Weighted clusters for a compass–Γ-type model on the ruby lattice, K = (−1, −1), Γ = 1

Spins 1/2 with Pauli matrices σ = (X, Y, Z) sit on the infinite ruby lattice (3.4.6.4). Its 2D cell has six sites (A1 to A6), and A4(0,1) is A4 shifted by (0,1) cells. Each cell's twelve bonds form two symmetry classes:
class 1, K₁ = −1: x-bonds A1–A2, A1–A6, A2–A6, A3–A4, A3–A5, A4–A5 (making triangles)
class 2, K₂ = −1: y-bonds A1–A3, A1–A4(0,1), A2–A4(1,0), A2–A5, A3–A6(−1,0), A5–A6(0,−1) (making hexagons)
H = Σ K σᵞᵢσᵞⱼ + Γ Σ (σᵅᵢσᵝⱼ + σᵝᵢσᵅⱼ) counts each bond once, with Γ = 1. Here γ is the bond's own axis, and α and β are the other two. Bound the ground-state energy per site, e.

Bounds are rounded outwards (lower ones down, upper ones up). Gaps and percentages come from the printed numbers.

Let k₁, k₂ be the means of ⟨σᵞσᵞ⟩ over each class and g₁, g₂ those of ⟨σᵅσᵝ + σᵝσᵅ⟩ over each class. Then e = −k₁ − k₂ + g₁ + g₂. One bond is diagonal in Bell states, with levels 1, 1, −3, 1. Term by term, e ≥ −2 × 3 = −6.0000.

Any state bounds e from above. These repeat a unit along the given cell vectors, perhaps with commuting or disjoint gates on top, so that interval arithmetic can evaluate them on the infinite lattice.
optimized unit | repeated by | e ≤
six unentangled spins | (1,0) (0,1) | −2 + 10⁻⁶
six spins with 12 commuting gates exp(−iθSᶻSᶻ), one a bond, in local axes | (1,0) (0,1) | −2.5296
one 15-site and one 9-site cluster | (2,−2) (1,1) | −2.4628
one 15-site and one 9-site cluster joined by four 4-site, two 3-site and one 2-site gate | (2,−2) (1,1) | −2.5971

For Anderson's cluster bound, spread one cell's total couplings, −6 for k₁, −6 for k₂, 6 for g₁ and 6 for g₂, over the matching terms in a cluster, to make an operator W. Averaged over its symmetry copies, ⟨W⟩ = 6e in the ground state, so e ≥ λ/6 for its lowest eigenvalue λ. The weights can be tuned, and other terms added with weights that cancel over equivalent places, since neither changes that average. These are four of 28 clusters tried with tuned weights, each the best trade-off of bound and simplicity in its size range, except III, picked as a weaker contrast:
I, A1 with its four neighbours: A1, A2, A6, A3, A4(0,1)
II, A1 with two of its four neighbours and five further sites: A1, A2, A6, A3(1,0), A4(1,0), A5(1,0), A5, A5(0,1)
III, a square with four of its six neighbours: A1, A2, A5, A3, A4(1,0), A4(0,1), A6(−1,0), A6(0,−1)
IV, A1 with its four neighbours and six further sites: A1, A2, A6, A3, A4(0,1), A5, A5(0,1), A4, A3(0,1), A3(1,0), A4(1,0)

The table has certified lower bounds on e, with the number of free weights in brackets. The gap is from a row's best bound to the best trial state's energy, relative to that energy's magnitude, 2.5971.
cluster | sites | bonds by class | equal weights | tuned weights | added pair terms | added four-site terms | gap | seconds
I | 5 | 3+2 | −3.2789 | −2.9956 (2) | −2.8335 (16) | none free | 9.1% | 0.2
II | 8 | 6+4 | −3.0060 | −2.8635 (8) | −2.7282 (76) | not run | 5.0% | 6
III | 8 | 2+6 | −3.4878 | −3.3305 (2) | −3.2872 (13) | not run | 27% | 0.8
IV | 11 | 10+6 | −2.9283 | −2.7570 (14) | not run | not run | 6.2% | 9
On II, tuned weights close 35% of the gap from −3.0060 and added pair terms 33%. The 5 sites of I beat the 8 of III by 0.4537.

Number the sites of IV from 1 to 11. Each row's terms share its weight evenly.
for | terms | equal weight | mean in a ground state of that W | tuned weight
k₁ | 1–2, 1–3 | −1.2 | 0.291 | −3
k₁ | 2–3 | −0.6 | 0.264 | −1.4
k₁ | 4–6, 5–7 | −1.2 | 0.437 | −0.7
k₁ | 4–8, 5–9 | −1.2 | 0.574 | −0.3
k₁ | 6–8, 7–9 | −1.2 | 0.607 | −0.3
k₁ | 10–11 | −0.6 | 0.482 | −0.3
k₂ | 1–4, 1–5 | −2 | 0.542 | −2.1
k₂ | 2–6, 3–7 | −2 | 0.504 | −2
k₂ | 2–11, 3–10 | −2 | 0.620 | −1.9
g₁ | 1–2, 1–3 | 1.2 | −0.458 | 3.1
g₁ | 2–3 | 0.6 | −0.464 | 1.5
g₁ | 4–6, 5–7 | 1.2 | −0.619 | 0.7
g₁ | 4–8, 5–9 | 1.2 | −0.976 | 0.3
g₁ | 6–8, 7–9 | 1.2 | −1.056 | 0.2
g₁ | 10–11 | 0.6 | −0.922 | 0.2
g₂ | 1–4, 1–5 | 2 | −1.139 | 2.2
g₂ | 2–6, 3–7 | 2 | −1.055 | 2
g₂ | 2–11, 3–10 | 2 | −1.275 | 1.8
Equal weights let g₁ be −1.056 on 6–8 but −0.458 on the equivalent 1–2. Tuning gives these two terms the weights 0.10 and 1.6, and both means become −0.773 in a mixture of the tuned W's lowest states. With these rounded weights, interval Cholesky factorization proves W ≥ −16.5461, so e ≥ −2.7577. The table's −2.7570 comes from a separate certificate, with the weights tuned to seven decimals.

The best lower bound is the table's entry for II with added pair terms, whose certificate isn't printed. So −2.7282 ≤ e ≤ −2.5971, which is 0.5971 to 0.7282 below the unentangled state's −2. Diagonalizing 12 sites with periods (1,0) (1,−2) gives an uncertified −2.6510.
uncertified mean | optimum of cluster II | best trial state | difference × coefficient in e
k₁ | 0.4781 | 0.4621 | 0.0160
k₂ | 0.4596 | 0.4310 | 0.0286
g₁ | −0.8000 | −0.8357 | −0.0357
g₂ | −0.9905 | −0.8683 | 0.1222
The last column adds up to 0.1311, which is cluster II's gap.

Retuning cluster II, without added terms, at other values of Γ gives these bounds, beside its uncertified means:
Γ | e ≥ | k₁ | k₂ | g₁ | g₂
0.25 | −1.5344 | 0.57 | 0.58 | −0.70 | −0.83
0.5 | −1.9468 | 0.53 | 0.54 | −0.77 | −0.98
0.75 | −2.3969 | 0.51 | 0.51 | −0.79 | −1.05
1.25 | −3.3384 | 0.48 | 0.47 | −0.82 | −1.09
1.5 | −3.8182 | 0.47 | 0.46 | −0.82 | −1.10
2 | −4.7860 | 0.45 | 0.45 | −0.83 | −1.11
Used as a trial state at another Γ, the original ground state has energy e + (g₁ + g₂)(Γ − 1), which can't be below that row's bound. Since e ≤ −2.5971, Γ = 2 gives g₁ + g₂ ≥ (−4.7860 + 2.5971)/1 ≥ −2.189 and Γ = 0.25 gives g₁ + g₂ ≤ (−1.5344 + 2.5971)/(−0.75) ≤ −1.416.